Rabi model: third level of a sector

A doublet (σz = ±1, σ₊ = σ₋† = |↑⟩⟨↓|) couples to an untruncated oscillator a. In units of a's quantum,
H = a†a + 2.5σz + (a + a†)(σ₊ + σ₋).
Enclose the third-lowest eigenvalue E among the states that H connects to |0,↓⟩ (no quanta).

Bounds are rounded outwards (lower ones down, upper ones up). Gaps and percentage errors come from the printed numbers.

aσ₊ annihilates |0,↓⟩, and a†σ₊ and a†σ₋ alternately generate |0,↓⟩, |1,↑⟩, |2,↓⟩, |3,↑⟩, |4,↓⟩, …. In this chain d(n) = ⟨n|H|n⟩ and β(n) = ⟨n−1|H|n⟩², counting sites from 0.
|2j,↓⟩: d(2j) = 2j − 2.5, β(2j) = 2j.
|2j+1,↑⟩: d(2j+1) = (2j+1) + 2.5 = 2j + 3.5, β(2j+1) = 2j+1.
Thus d = −2.5, 3.5, −0.5, 5.5, 1.5, 7.5, 3.5, 9.5, … and β = 0, 1, 2, 3, 4, 5, 6, 7, ….

For any weight q > 0, a link can lower the energy by at most qψ(n)² + (β/q)ψ(n−1)², by a completed square. So H ≥ diag R, with R(n) = d(n) − q(n) − β(n+1)/q(n+1) and q(0) = 0. For the tail, q(2j) = 0.32(2j) and q(2j+1) = 0.8(2j+1) give
R(2j) = 2j − 2.5 − 0.32(2j) − 1.25 = 1.36j − 3.75,
R(2j+1) = 2j + 3.5 − 0.8(2j+1) − 3.125 = 0.4j − 0.425.
Beyond site 10, R(n) ≥ R(11) = 1.575 ≥ x = 0.038, so there the pivots of H − x, eliminated inwards by p(n) = d(n) − x − β(n+1)/p(n+1), are at least q(n). From q(11) = 8.8, rounding down:
p(10): 7.462 − 11/8.8 → 6.212
p(9): 11.462 − 10/6.212 → 9.852
p(8): 5.462 − 9/9.852 → 4.548
p(7): 9.462 − 8/4.548 → 7.702
p(6): 3.462 − 7/7.702 → 2.553
p(5): 7.462 − 6/2.553 → 5.111
p(4): 1.462 − 5/5.111 → 0.483
p(3): 5.462 − 4/0.483 → −2.82
p(2): −0.538 + 3/2.82 → 0.525
p(1): 3.462 − 2/0.525 → −0.348
p(0): −2.538 + 1/0.348 → 0.335
With two negative pivots, Sylvester's law of inertia allows at most two levels below x, so E ≥ 0.038.

Cutting the chain after site 10 can only raise each level (Ritz). At x = 0.04, rounding up:
p(10): 7.46 → 7.46
p(9): 11.46 − 10/7.46 → 10.12
p(8): 5.46 − 9/10.12 → 4.571
p(7): 9.46 − 8/4.571 → 7.71
p(6): 3.46 − 7/7.71 → 2.553
p(5): 7.46 − 6/2.553 → 5.11
p(4): 1.46 − 5/5.11 → 0.482
p(3): 5.46 − 4/0.482 → −2.838
p(2): −0.54 + 3/2.838 → 0.518
p(1): 3.46 − 2/0.518 → −0.401
p(0): −2.54 + 1/0.401 → −0.046
Three are negative, so E < 0.04.

Likewise, with more digits and enough sites to converge, for levels 1 to 4:
level | uncoupled | lower | upper
1 | −2.5 | −2.6973 | −2.6972
2 | −0.5 | −1.4241 | −1.4240
3 | 1.5 | 0.0392 | 0.0393
4 | 3.5 | 1.5844 | 1.5845
Levels 1 and 2 stay at least 1.27 apart.

Levels 2 to 4 have the mean spacing D ≈ 1.50. Each row is a separate certificate, whose pivots keep more digits than the worked ones.
last site kept | lower (pivots) | upper (chain cut there) | gap/D | time
2 | −1.03 (tail) | 4.09 | 3.4 | 3 ms
4 | −0.18 | 0.85 | 0.69 | 5 ms
6 | −0.01 | 0.12 | 0.087 | 4 ms
8 | 0.0374 | 0.0429 | 0.0037 | 4 ms
11 | 0.039281 | 0.039308 | 1.8e-5 | 4 ms
14 | 0.039298213 | 0.039298227 | 9.3e-9 | 4 ms
(tail): set by the least R further out.

The uncertified eigenvector's largest weights are 61% on |4,↓⟩, 12% on |5,↑⟩ and 11% on |6,↓⟩, with ⟨a†a⟩ ≈ 4.12 and ⟨σz⟩ ≈ −0.643. Second-order perturbation theory about site 4 gives 1.5 − 4/4 − 5/6 ≈ −0.333, which is too low by 25% of D.